Electrons at fillings 1/4, 3/8 and 3/5 of bilayer graphene's N = 2 Landau level, between two metal gates

Spin-polarized electrons on the infinite plane are confined to bilayer graphene's N = 2 Landau level, with ν particles per flux quantum. Lengths are in magnetic lengths ℓ, and energies in e²/ℓ. Metal planes lie at distance 5 on both sides. The pair potential is v(r) = Σⱼ (−1)ʲ/√(r² + 100j²), summed over all integers j, with transform v̂(k) = 2π tanh(5k)/k. The level's form factor is F = 1 − (1/2)x + (1/16)x², with x = k². We bound ε, the least interaction energy per particle less the uniform mean field, in this projected model.

Bounds are rounded outwards: lower ones and their terms down, and upper ones (the trial states' energies) up. Gaps and percentages come from the printed numbers.

The guiding centres Rⱼ have a structure factor s = ⟨|Σⱼ exp(ik·Rⱼ)|²⟩/N ≥ 0, averaged over angles and without the mean density's peak. Write x = k² and [f] = ∫s f exp(−x/2) dx. A particle has on average aₘ = 2ν − 2(−1)ᵐ + [Lₘ] ≥ 0 partners of relative angular momentum m, with Laguerre's Lₘ(x). The statistics make aₘ = 0 for even m. Pairs of holes can't be negative in number either, so aₘ ≥ 8 − 4/ν for odd m. With U = (1 − (1/2)x + (1/16)x²)² v̂/(4π), ε = ε₀ + [U]/2, where ε₀ = −½∫U exp(−x/2) dx = −0.30771, rounded down. Since s ≥ 0, any W ≤ U has [W] ≤ [U]. A certificate is a W whose moment the constraints bound from below. Interval arithmetic proves each inequality for all x > 0.

Those are the pair constraints. For three-fermion operators O, ⟨O†O + OO†⟩ ≥ 0 gives matrix conditions on the same unknowns. T2 is for a pair with odd m and a hole with angular momentum j about it, up to some m + j. Its diagonal is aₘ/4 + [ψ] ≥ 1, where ψ = 2(i!/(i + l)!) xˡ Lᵢ⁽ˡ⁾(x)² exp(−x/2), i = min(m, j) and l = |m − j|. T1 is for three particles, up to some total angular momentum, and starts with 3a₁ + a₃ ≥ 16 − 16/(3ν).

ν = 1/4.
W = 0.164L₀ + 0.091L₁ + 0.055L₂ + 0.012L₃ + 0.017L₄ + 0.003L₅ = 0.342 − 0.32x + 0.223x²/2 − 0.11x³/6 + 0.032x⁴/24 − 0.003x⁵/120 ≤ U

x | 0.5 | 1 | 1.9 | 4 | 6.6 | 10 | 15.5
U | 0.4138 | 0.1582 | 0.0276 | 0 | 0.0347 | 0.8005 | 8.677
W | 0.2077 | 0.1165 | 0.0275 | −0.0116 | 0.0331 | 0.7920 | 8.492

So [W] = 0.26 − 0.684ν + 0.091a₁ + 0.012a₃ + 0.003a₅, and ε ≥ −0.30771 + 0.04450 = −0.26321.

ν = 3/8.
W = 0.0859L₀ + 0.0442L₁ + 0.0296L₂ + 0.0118L₄ + 0.001L₅ = 0.1725 − 0.1556x + 0.1104x²/2 − 0.0572x³/6 + 0.0168x⁴/24 − 0.001x⁵/120 ≤ U

x | 0.5 | 1 | 2.6 | 4 | 7.2 | 10 | 15 | 22.1
U | 0.4138 | 0.1582 | 0.0047 | 0 | 0.0763 | 0.8005 | 7.383 | 44.59
W | 0.1074 | 0.0633 | 0.0045 | −0.0062 | 0.0754 | 0.7698 | 7.193 | 43.84

So [W] = 0.1642 − 0.345ν + 0.0442a₁ + 0.001a₅, and ε ≥ −0.30771 + 0.01741 = −0.29030.

ν = 3/5.
W = 0.0808L₀ + 0.0415L₁ + 0.0287L₂ + 0.0118L₄ + 0.001L₅ = 0.1638 − 0.1511x + 0.1095x²/2 − 0.0572x³/6 + 0.0168x⁴/24 − 0.001x⁵/120 ≤ U

x | 0.5 | 1 | 2 | 2.7 | 4 | 6.8 | 10 | 15
U | 0.4138 | 0.1582 | 0.0221 | 0.0034 | 0 | 0.0460 | 0.8005 | 7.383
W | 0.1008 | 0.0586 | 0.0153 | 0.0033 | −0.0041 | 0.0459 | 0.7611 | 7.150

So [W] ≥ 0.01770 + 0.0415(a₁ − 4/3) + 0.001(a₅ − 4/3), and ε ≥ −0.30771 + 0.00885 = −0.29886.

Upper bounds come from Hartree–Fock states. Uniform occupation gives νε₀, and each density wave adds its direct energy less its exchange. Laughlin's 1/p state has aₘ = 0 for m < p, so its energy is at most the largest that the constraints then allow. Each crystal starts as named and is iterated towards self-consistency, which changes its pattern where marked.

State | ν = 1/4 | ν = 3/8 | ν = 3/5
uniform occupation | −0.0769 | −0.1153 | −0.1846
stripes | −0.2017 (period 4.9) | −0.2304 (period 4.4) | −0.2590 (period 4.4)
triangular Wigner crystal | −0.2350 | −0.2505 | −0.2706 (of holes)
triangular crystal of 2-particle bubbles | −0.1783 | −0.2300 | −0.2599 (of holes)
triangular crystal of 3-particle bubbles | −0.1137 | −0.1977 | −0.2416 (of holes)
triangular crystal of 4-particle bubbles | −0.2062 (relaxed to another pattern) | −0.1615 | −0.2205 (of holes)
Laughlin fluid | 0.0803 (1/3 with quasiholes) | – | –
domains of Laughlin's 1/3 and 2/3 | – | −0.0669 | −0.1338

Optimized lower bounds follow, first from the pair constraints up to a given m, and last with one group of them left out.

Constraints | ν = 1/4 | ν = 3/8 | ν = 3/5 | Time
s ≥ 0 alone | −0.3078 | −0.3078 | −0.3078 | –
m ≤ 1 | −0.3049 | −0.3075 | −0.3077 | 0.03 s
m ≤ 3 | −0.2812 | −0.3008 | −0.3048 | 0.06 s
m ≤ 5 | −0.2625 | −0.2901 | −0.2988 | 0.05 s
m ≤ 7 | −0.2625 | −0.2890 | −0.2982 | 0.06 s
m ≤ 11 | −0.2618 | −0.2888 | −0.2982 | 0.1 s
m ≤ 15 | −0.2612 | −0.2885 | −0.2981 | 0.1 s
m ≤ 19 | −0.2611 | −0.2885 | −0.2980 | 0.1 s
pairs and T1 to 15 | −0.2611 | −0.2881 | −0.2977 | 0.3 s
pairs and T2 to 4 | −0.2611 | −0.2885 | −0.2980 | 0.1 s
pairs and T2 to 10 | −0.2592 | −0.2846 | −0.2933 | 0.7 s
pairs and T1 to 15 and T2 to 16 | −0.2540 | −0.2820 | −0.2921 | 1.8 s
m ≤ 19 without the statistics' zeros | −0.2619 | −0.2894 | −0.2984 | –
m ≤ 19 without aₘ ≥ 0 | −0.3043 | −0.3049 | −0.2980 | –
m ≤ 19 without hole pairs | – | – | −0.3059 | –

With gaps relative to the best trial state's gain over uniform occupation:
At ν = 1/4, −0.2540 ≤ ε ≤ −0.2350 (12%); T1 and T2 close 27% of the gap that pairs leave.
At ν = 3/8, −0.2820 ≤ ε ≤ −0.2505 (23%); T1 and T2 close 17% of the gap that pairs leave.
At ν = 3/5, −0.2921 ≤ ε ≤ −0.2706 (25%); T1 and T2 close 22% of the gap that pairs leave.

The first amplitudes at the relaxations' optima are uncertified, and 0 means under 0.0005.

m | 1 | 3 | 5 | 7
pseudopotential Vₘ | 0.342 | 0.179 | 0.116 | 0.0795
ν = 1/4: aₘ with pair constraints | 0 | 0 | 0.60 | 5.27
with T1 and T2 | 0 | 0.16 | 1.89 | 0.78
in the best trial state | 0.06 | 0.54 | 1.42 | 1.78
ν = 3/8: aₘ with pair constraints | 0 | 2.32 | 0.82 | 4.71
with T1 and T2 | 0 | 2.53 | 1.79 | 1.06
in the best trial state | 0.46 | 1.80 | 2.13 | 1.34
ν = 3/5: aₘ with pair constraints | 1.33 | 3.21 | 1.95 | 4.17
with T1 and T2 | 1.37 | 3.33 | 2.45 | 1.82
in the best trial state | 1.72 | 2.67 | 2.74 | 2.19